Sums of squares for a spin-½ chain of period two with XZZ, ZZ, YY and ZX terms

Each cell n ∈ ℤ has two spins ½, with Pauli matrices (Xₙ, Yₙ, Zₙ) and (X′ₙ, Y′ₙ, Z′ₙ), and

H = Σₙ [−XₙZ′ₙZₙ₊₁ − 0.5 Z′ₙZₙ₊₁ + 0.5 YₙY′ₙ − ZₙX′ₙ].

Bound the ground-state energy per cell, e, by writing H as a constant plus squares.

Bounds are rounded outwards (lower ones down, upper ones up), but values after ≈ are rounded to the nearest. Gaps come from the printed numbers.

Term by term, e ≥ −3. Anticommuting terms do better: (−0.5Z′₁Z₂ − Z₁X′₁)² = 1.25 and (−X₁Z′₁Z₂ + 0.5Y₂Y′₂)² = 1.25, so e ≥ −√1.25 − √1.25 ≥ −2.237.

A square A†A has a nonnegative mean, and a Pauli string's lies in [−1, 1]. Write ≃ for equality once summed over translates.
A = 6 − Z₂ − 6Z₁X′₁ − 2Z′₁Z₂ has A†A = 77 + 4Z′₁ − 12Z₂ − 72Z₁X′₁ − 24Z′₁Z₂ + 12Z₁X′₁Z₂ ≃ 77 − 12Z₁ + 4Z′₁ − 72Z₁X′₁ − 24Z′₁Z₂ + 12Z₁X′₁Z₂.
B = 12 − X₂ + 2Z₂ − 2Z′₁Z₂ + X₂Z′₂ + 5Y₂Y′₂ − 6X₁Z′₁Z₂ − 4X₂Z′₂Z₃ has B†B = 231 + 24X₁ − 8Z′₁ − 24X₂ + 48Z₂ − 2Z′₂ − 8Z₃ − 24X₁Z′₁ − 48Z′₁Z₂ + 24X₂Z′₂ + 120Y₂Y′₂ + 10Z₂X′₂ + 8Z′₂Z₃ − 144X₁Z′₁Z₂ − 96X₂Z′₂Z₃ − 40Z₂X′₂Z₃ ≃ 231 + 40Z₁ − 10Z′₁ + 120Y₁Y′₁ + 10Z₁X′₁ − 40Z′₁Z₂ − 240X₁Z′₁Z₂ − 40Z₁X′₁Z₂.
The summand of H is then ≃ (1/72) A†A + (1/240) B†B − 1463/720 − (1/72) Z′₁ − (1/24) Z₁X′₁, so e ≥ −1463/720 − 1/72 − 1/24 = −167/80 ≈ −2.0875.

Matrix-product states of bond dimension χ give e ≤ −1.999 (χ = 2) and −2.009 (χ = 4 to 32). From its unrounded means, the best has ⟨A†A⟩ = 1.16 and ⟨B†B⟩ = 10.6. With their weights these contribute 0.016 + 0.044 = 0.060 to its excess of about 0.079 over −167/80, and the leftover strings the rest. The best product state found has −1.250, which puts the correlation energy at about 0.759. Gaps to −2.009 below are fractions of that.

A semidefinite program finds the best squares built from all strings, of limited length, in a window of sites (ordered 1, 1′, 2, …), with leftover terms of H bounded by their size:

most factors | most sites spanned | window | strings | e ≥ | gap | time
1 | 1 | 4 | 13 | −3 | 131% | 0.02 s
1 | 1 | 12 | 37 | −3 | 131% | 0.03 s
2 | 2 | 4 | 40 | −2.176 | 22% | 0.03 s
2 | 2 | 10 | 112 | −2.132 | 16% | 0.5 s
2 | 3 | 6 | 100 | −2.104 | 13% | 0.2 s
3 | 3 | 4 | 112 | −2.173 | 22% | 0.1 s
3 | 3 | 6 | 208 | −2.027 | 2.4% | 3 s
2 | 3 | 10 | 184 | −2.100 | 12% | 4 s

So −2.027 ≤ e ≤ −2.009. The lower bound comes from the row (3, 3, 6), by a separate certificate that is not printed. The row (2, 3, 6) falls from −2.104 to −2.112 when the squares may not use Zₙ anywhere, −2.112 without Yₙ, −2.111 without Y′ₙZₙ₊₁, −2.110 without XₙZ′ₙ, −2.108 without YₙZ′ₙ, −2.108 without X′ₙZₙ₊₁, −2.108 without ZₙZₙ₊₁ and −2.107 without XₙY′ₙ. Other strings, which it uses no more than these, were not tested.

uncertified mean | best row's optimum | trial state
XₙZ′ₙZₙ₊₁ | 0.618 | 0.579
Z′ₙZₙ₊₁ | 0.241 | 0.244
YₙY′ₙ | −0.641 | −0.684
ZₙX′ₙ | 0.968 | 0.966
Zₙ | −0.536 | −0.565
Z′ₙ | −0.160 | −0.179
ZₙX′ₙZₙ₊₁ | −0.514 | −0.539